Levels of the one-dimensional well e^(−(x − 0.5)²) + e^(−(x + 0.5)²), from integrals of the potential

On the whole line, H = −d²/dx² − g v(x), with v = e^(−(x − 0.5)²) + e^(−(x + 0.5)²). Write its levels as −κ², with κ₁ > κ₂ > …. Bound κ₁ for g = 0.12, 0.4, 1, 2, 4 and 10, using only integrals of v and its derivatives. Relative errors are in brackets.

Bounds are rounded outwards (lower ones down, upper ones up). Percentages come from the printed numbers.

The Faddeev–Zakharov trace identities say that Σκ = I₁ + m₀, Σκ³ = I₃ − 3m₂, Σκ⁵ = I₅ + 5m₄ and Σκ⁷ = I₇ − 7m₆. The I are the Korteweg–de Vries integrals below, and mₙ = −∫₀^∞ kⁿ ln|t(k)| dk/π, where t is the transmission amplitude. Since |t| ≤ 1, the mₙ are moments of a positive measure, and dropping them gives bounds that alternate in direction.

Here v′ = (1 − 2x)e^(−(x − 1/2)²) + (−1 − 2x)e^(−(1/2 + x)²) and v″ = (−1 − 4x + 4x²)e^(−(x − 1/2)²) + (−1 + 4x + 4x²)e^(−(1/2 + x)²). Over the whole line, and enclosed in interval arithmetic,
∫v ≈ 3.5449077
∫v² ≈ 4.026975
∫v³ ≈ 5.1990141
∫v⁴ ≈ 7.0775935
∫v′² ≈ 2.506628
∫vv′² ≈ 2.0649602
∫v″² ≈ 4.479191

I₁ = (1/4)∫gv ≈ 0.8862269g
I₃ = (3/16)∫g²v² ≈ 0.7550578g²
I₅ = (5/32)∫(g³v³ − g²v′²/2) ≈ 0.8123460g³ − 0.1958303g²
I₇ = (35/256)∫(g⁴v⁴ − 2g³vv′² + g²v″²/5) ≈ 0.9676397g⁴ − 0.5646376g³ + 0.1224779g²

For g ≤ 1 there is exactly one level: I₁ > 0 requires one, a wall at x = 0 removes at most one, and a validated node count finds none on either side of it. So κ₁ lies above I₁ and I₅^(1/5) (if I₅ > 0), and below I₃^(1/3) and I₇^(1/7). Cauchy–Schwarz does better: m₂² ≤ m₀m₄ raises the lower bound, and m₄² ≤ m₂m₆ lowers the upper one. Errors are measured from the middle of the node count's interval.
- g = 0.12: the four integrals are about 0.106347, 0.0108728, −0.00141622 and 0.000988638. So κ₁ is above 0.106 (41%), and below 0.222 (23%) and 0.373 (107%). Cauchy–Schwarz leaves 0.133 (26%) to 0.202 (12%), and node counting gives 0.1802 < κ₁ < 0.1803.
- g = 0.4: the four integrals are about 0.354491, 0.120809, 0.0206573 and 0.00823123. So κ₁ is above 0.354 (26%) and 0.460 (3.5%), and below 0.495 (3.8%) and 0.504 (5.7%). Cauchy–Schwarz leaves 0.4675 (2.0%) to 0.4810 (0.88%), and node counting gives 0.47682 < κ₁ < 0.47683.
- g = 1: the four integrals are about 0.886227, 0.755058, 0.616516 and 0.525480. So κ₁ is above 0.886 (2.6%) and 0.9077 (0.19%), and below 0.9106 (0.13%) and 0.9122 (0.31%). Cauchy–Schwarz leaves 0.9080 (0.15%) to 0.90952 (0.014%), and node counting gives 0.909392 < κ₁ < 0.909393.

With any number of levels, κ₁³ ≤ I₃, κ₁⁷ ≤ I₇ and κ₁² ≥ I₅/I₃. If κ₁³ has to exceed I₃/2, then κ₁⁵ + (I₃ − κ₁³)^(5/3) ≥ I₅ is stronger.
- g = 2: the four integrals are about 1.77245, 3.02023, 5.71545 and 11.4550. So κ₁ is below 1.446 (2.1%) and 1.41673 (0.040%), and above 1.375 (2.9%) and 1.4139 (0.16%). As I₁ exceeds the best upper bound, there are at least two levels. Node counting gives 1.416157 < κ₁ < 1.416158, and numerically κ ≈ 1.416 and 0.5264, whose cubes make up 99% of I₃.
- g = 4: the four integrals are about 3.54491, 12.0809, 48.8569 and 213.539. So κ₁ is below 2.30 (7.4%) and 2.1518 (0.44%), and above 2.01 (6.2%) and 2.1403 (0.093%). As I₁ exceeds the best upper bound, there are at least two levels. Node counting gives 2.14228 < κ₁ < 2.14229, and numerically κ ≈ 2.142, 1.304 and 0.1997, whose cubes make up 99.8% of I₃.
- g = 10: the four integrals are about 8.86227, 75.5058, 792.763 and 9124.01. So κ₁ is below 4.23 (18%) and 3.680 (2.5%), and above 3.24 (9.8%). As I₁ exceeds twice the best upper bound, there are at least three levels. Node counting gives 3.5905 < κ₁ < 3.5906, and numerically κ ≈ 3.591, 2.798, 1.890 and 0.7905, whose cubes make up 99.9% of I₃.